12 to 83 fermions held together by a Coulomb-plus-linear potential in two dimensions

N identical fermions move in the two-dimensional continuum at zero total momentum, with H = Σpᵢ²/2m + Σv(rᵢⱼ) over all pairs and v(r) = r − 2/r. Units are ħ = m = 1. They have four spin states. Bound the bottom E of the spectrum when these hold 3 + 3 + 3 + 3, 5 + 5 + 5 + 4, 9 + 9 + 9 + 9 or 21 + 21 + 21 + 20 particles.

Bounds are rounded outwards (lower ones down, upper ones up), with each boson energy in the summary rounded up. Gaps come from the printed numbers.

Pairs. At zero total momentum H is the sum over pairs of ap² + v with a = 2/N (Hall–Post), so an even pair is above that operator's lowest even level, and an odd pair above its lowest odd one. Even pairs outnumber odd ones by at most Σ(column − row) over the Young diagram whose columns are the spin populations.
Stars. H is also half the sum, over each choice of a central particle, of the others moving independently around it in ap² + v with a = 1/(N − 1) (Lévy-Leblond). They must fill its levels by Pauli's rule. Let Fₙ be the sum of the lowest n states; labels such as 1p count the levels within a partial wave. A spin state with n particles then contributes [(N − n)Fₙ + nFₙ₋₁]/2.
Upper bounds come from determinants of oscillator orbitals, the lowest being exp(−r²/2s), filled in the order x, y, xx, xy, …. With Q quanta, their internal kinetic energy is (Q + (N − 1))/2s, and their potential energy is a sum of Talmi integrals Iₖ, the means of v in the densities r²ᵏ exp(−r²/2s). As v is concave in r², any tangent α + λr² lies above it, and that solvable problem bounds E from the same side (envelope theory).

N = 3 + 3 + 3 + 3. At a = 1/6 the even and odd levels are at least −23.92 and −2.20. The diagram gives 6, so at least 30 of the 66 pairs are odd, and E ≥ 36 × (−23.92) + 30 × (−2.20) ≥ −928. At a = 1/11 the lowest states are at or above −43.96 (1s) and −4.63 (1p ×2), so E ≥ 18 F₃ + 6 F₂ = 18 × (−53.22) + 6 × (−48.59) ≥ −1250. The determinant has Q = 8 and ⟨H⟩ = 9.5/s + 30I₀ + 24I₁ + 12I₂. At s = 0.0253, I₀, I₁, … ≈ −15.56, −7.580, −5.536, so ⟨H⟩ ≈ 375.5 − 715.2 and E ≤ −339. The tangent at r = 0.452 has α ≈ −6.411 and λ ≈ 11.94, so E ≤ 66α + 19√(24λ) ≤ −101.

N = 5 + 5 + 5 + 4. At a = 2/19 the even and odd levels are at least −37.95 and −3.92. The diagram gives −9, so at least 90 of the 171 pairs are odd, and E ≥ 81 × (−37.95) + 90 × (−3.92) ≥ −3427. At a = 1/18 the lowest states are at or above −71.98 (1s), −7.84 (1p ×2), −7.81 (2s) and −2.48 (1d ×2), so E ≥ 21 F₅ + 15 F₄ + 2 F₃ = 21 × (−97.95) + 15 × (−95.47) + 2 × (−87.66) ≥ −3665. The determinant has Q = 22 and ⟨H⟩ = 20/s + (117/2)I₀ + (131/2)I₁ + (53/4)I₂ + 18I₃ + (63/4)I₄. At s = 0.0215, I₀, I₁, … ≈ −16.911, −8.2719, −6.0661, −4.9402, −4.2222, so ⟨H⟩ ≈ 930.2 − 1766.9 and E ≤ −836. The tangent at r = 0.469 has α ≈ −6.162 and λ ≈ 10.76, so E ≤ 171α + 40√(38λ) ≤ −244.

N = 9 + 9 + 9 + 9. At a = 1/18 the even and odd levels are at least −71.98 and −7.84. The diagram gives −90, so at least 360 of the 630 pairs are odd, and E ≥ 270 × (−71.98) + 360 × (−7.84) ≥ −22257. At a = 1/35 the lowest states are at or above −139.99 (1s), −15.47 (1p ×2), −15.46 (2s), −5.39 (1d ×2), −5.35 (2p ×2) and −5.34 (3s), so E ≥ 54 F₉ + 18 F₈ = 54 × (−213.21) + 18 × (−207.87) ≥ −15255. The determinant has Q = 68 and ⟨H⟩ = 51.5/s + ⟨V⟩. At s = 0.0142, ⟨H⟩ ≈ 3627 − 6935 and E ≤ −3308. The tangent at r = 0.439 has α ≈ −6.614 and λ ≈ 12.96, so E ≤ 630α + 103√(72λ) ≤ −1020.

N = 21 + 21 + 21 + 20. At a = 2/83 the even and odd levels are at least −166.0 and −18.4. The diagram gives −697, so at least 2050 of the 3403 pairs are odd, and E ≥ 1353 × (−166.0) + 2050 × (−18.4) ≥ −262318. At a = 1/82 the lowest states are at or above −328.0 (1s), −36.5 (1p ×2, 2s), −13.1 (1d ×2, 2p ×2, 3s), −6.6 (1f ×2), −6.5 (2d ×2, 3p ×2, 4s) and −3.8 (1g ×2, 2f ×2, 3d ×2), so E ≥ 93 F₂₁ + 63 F₂₀ + 10 F₁₉ = 93 × (−567.7) + 63 × (−563.9) + 10 × (−560.1) ≥ −93923. The determinant has Q = 275 and ⟨H⟩ = 178.5/s + ⟨V⟩. At s = 0.00862, ⟨H⟩ ≈ 20708 − 39741 and E ≤ −19033. The tangent at r = 0.42 has α ≈ −6.9329 and λ ≈ 14.688, so E ≤ 3403α + 357√(166λ) ≤ −5964.

Summary. The first bound puts every pair in the even level. The gap is between the best lower bound and the upper one, relative to the trial state's kinetic energy.
N | no Pauli rule | parity | stars | upper bound | gap
3 + 3 + 3 + 3 | −1579 | −928 | −1250 | −339 | 157% (parity)
5 + 5 + 5 + 4 | −6490 | −3427 | −3665 | −836 | 279% (parity)
9 + 9 + 9 + 9 | −45348 | −22257 | −15255 | −3308 | 329% (stars)
21 + 21 + 21 + 20 | −564898 | −262318 | −93923 | −19033 | 362% (stars)
Subtracting the energy of a Gaussian state of as many bosons proves that antisymmetry costs at least −928 + 1238 = 310 for N = 12, −3427 + 5094 = 1667 for N = 19, −15255 + 35608 = 20353 for N = 36 and −93923 + 443628 = 349705 for N = 83.